Critical couplings of the finite-range well r(1 − r²) in two dimensions, from Birman–Schwinger traces

In the continuum in two dimensions, H = −∇² − g v(r) (ħ = 1, mass ½), with v(r) = r(1 − r²) for r < 1 and v = 0 beyond. Bound states with |m| = 1 appear at couplings g₁ < g₂ < …. Bound the first two from the sums Tₙ = Σⱼ gⱼ⁻ⁿ, then repeat for |m| = 2 and for |m| = 3.

Bounds are rounded outwards (lower ones down, upper ones up). Percentages come from the printed numbers.

At zero energy the radial function is r f, with f″ + 3f′/r = −g v f and f(0) = 1. It joins 1/r at r = 1 when the Jost function D(g) = f(1) + f′(1)/2 vanishes. In f = Σ(−g)ⁿfₙ, with f₀ = 1, the step from v fₙ to fₙ₊₁ turns r^p into r^(p+2)/((p + 2)(p + 4)). With D = Σ(−g)ⁿdₙ, so that dₙ₊₁ = ∫₀¹ r v fₙ dr/2:

v f₀ = r − r³
f₁ = r³/15 − r⁵/35
d₁ = 1/6 − 1/10 = 1/15 ≈ 0.06666667
v f₁ = r⁴/15 − 2r⁶/21 + r⁸/35
f₂ = r⁶/720 − r⁸/840 + r¹⁰/4200
d₂ = 1/180 − 1/168 + 1/700 = 13/12600 ≈ 0.001031746
v f₂ = r⁷/720 − 13r⁹/5040 + r¹¹/700 − r¹³/4200
f₃ = r⁹/71280 − r¹¹/55440 + r¹³/136500 − r¹⁵/1071000
d₃ = 1/12960 − 13/110880 + 1/18200 − 1/126000 = 1123/162162000 ≈ 6.925174×10⁻⁶
d₄ ≈ 2.582629×10⁻⁸, d₅ ≈ 6.118395×10⁻¹¹

Decimals are shown rounded, and later steps use unrounded values. D is the determinant Π(1 − g/gⱼ) of a positive kernel, so T₁ = d₁, T₂ = d₁T₁ − 2d₂, and so on by Newton's identities:

T₂ = 1/225 − 13/6300 = 1/420 ≈ 0.002380952
T₃ = 1/6300 − 13/189000 + 1123/54054000 = 19/171600 ≈ 0.0001107226
T₄ = 19/2574000 − 13/5292000 + 1123/2432430000 − 239221/2315673360000 = 8963/1696464000 ≈ 5.283342×10⁻⁶
T₅ ≈ 2.530579×10⁻⁷

Positivity means Tₙ^(−1/n) < g₁ < Tₙ₋₁/Tₙ. By Bonferroni's inequalities, the first zero of D cut off at order n is a lower bound for odd n and an upper one for even n. A validated node count gives 20.862627 < g₁ < 20.862628, and brackets give each printed bound's relative error, from the middle of that interval.

n | Tₙ^(−1/n) | Tₙ₋₁/Tₙ | zero at order n
1 | 15.0 (28%) | none | 15.0 (28%)
2 | 20.49 (1.8%) | 28.0 (34%) | 23.7 (14%)
3 | 20.825 (0.18%) | 21.51 (3.1%) | 20.72 (0.68%)
4 | 20.8580 (0.022%) | 20.957 (0.45%) | 20.8700 (0.035%)
5 | 20.86200 (0.0030%) | 20.878 (0.074%) | 20.86237 (0.0012%)

Four traces also define a 2×2 Ritz problem, (T₁ − gT₂)(T₃ − gT₄) = (T₂ − gT₃)², or g² − 276.9627g + 5353.633 = 0. Its roots G₁ ≈ 20.9082 and G₂ ≈ 256.05 give g₁ ≤ 20.909, 2.0 times closer than T₃/T₄, and g₂ ≤ 257. Taking G₂⁻⁴ ≈ 2.33×10⁻¹⁰ out of T₄ raises that trace's bound from 20.85800 to g₁ ≥ 20.85823, which removes 5.0% of its error. Taking G₁⁻² ≈ 0.0022875 out of T₂ gives g₂ ≥ 103, which is 15% below the node count's g₂ ≈ 121.71.

For |m| = 2, the divisor is (p + 2)(p + 6) and D = f(1) + f′(1)/4:
v f₀ = r − r³
f₁ = r³/21 − r⁵/45
d₁ = 1/12 − 1/20 = 1/30 ≈ 0.03333333
v f₁ = r⁴/21 − 22r⁶/315 + r⁸/45
f₂ = r⁶/1260 − 11r⁸/15120 + r¹⁰/6300
d₂ = 1/504 − 11/5040 + 1/1800 = 1/2800 ≈ 0.0003571429
v f₂ = r⁷/1260 − 23r⁹/15120 + 67r¹¹/75600 − r¹³/6300
f₃ = r⁹/147420 − 23r¹¹/2494800 + 67r¹³/16707600 − r¹⁵/1795500
d₃ = 1/45360 − 23/665280 + 67/3931200 − 1/378000 = 607/324324000 ≈ 1.871585×10⁻⁶
d₄ ≈ 5.798524×10⁻⁹
T₂ = 1/900 − 1/1400 = 1/2520 ≈ 0.0003968254
T₃ = 1/75600 − 1/84000 + 607/108108000 = 1/144144 ≈ 6.937507×10⁻⁶
T₄ = 1/4324320 − 1/7056000 + 607/9729720000 − 340163/14665931280000 = 1471/11427998400 ≈ 1.287190×10⁻⁷
Then g² − 521.2475g + 25010.56 = 0, so 52.796 ≤ g₁ ≤ 53.47 and, from T₂, 145 ≤ g₂ ≤ 468.

For |m| = 3, the divisor is (p + 2)(p + 8) and D = f(1) + f′(1)/6:
v f₀ = r − r³
f₁ = r³/27 − r⁵/55
d₁ = 1/18 − 1/30 = 1/45 ≈ 0.02222222
v f₁ = r⁴/27 − 82r⁶/1485 + r⁸/55
f₂ = r⁶/1944 − 41r⁸/83160 + r¹⁰/8800
d₂ = 1/972 − 41/35640 + 1/3300 = 97/534600 ≈ 0.0001814441
d₃ ≈ 7.770042×10⁻⁷, d₄ ≈ 2.052167×10⁻⁹
T₂ = 1/2025 − 97/267300 = 7/53460 ≈ 0.0001309390
T₃ = 7/2405700 − 97/24057000 + 224533/96324228000 = 4657/3852969120 ≈ 1.208678×10⁻⁶
T₄ ≈ 2.685952×10⁻⁸ − 2.375811×10⁻⁸ + 1.726676×10⁻⁸ − 8.208667×10⁻⁹ ≈ 1.215950×10⁻⁸
Then g² − 852.9360g + 74015.05 = 0, so 95.23 ≤ g₁ ≤ 98.1 and, from T₂, 192 ≤ g₂ ≤ 755.

In these two cases node counts give g₁ ≈ 52.887 and 95.707, and g₂ ≈ 185.02 and 258.74, so g₂/g₁ goes from 5.83 to 3.50 and 2.70. Bargmann's 1/T₁ now falls short of g₁ by 43% and 53%, and T₂^(−1/2) by 5.1% and 8.7%. Since 98.1 < 103, the first |m| = 3 level binds before the second |m| = 1 level.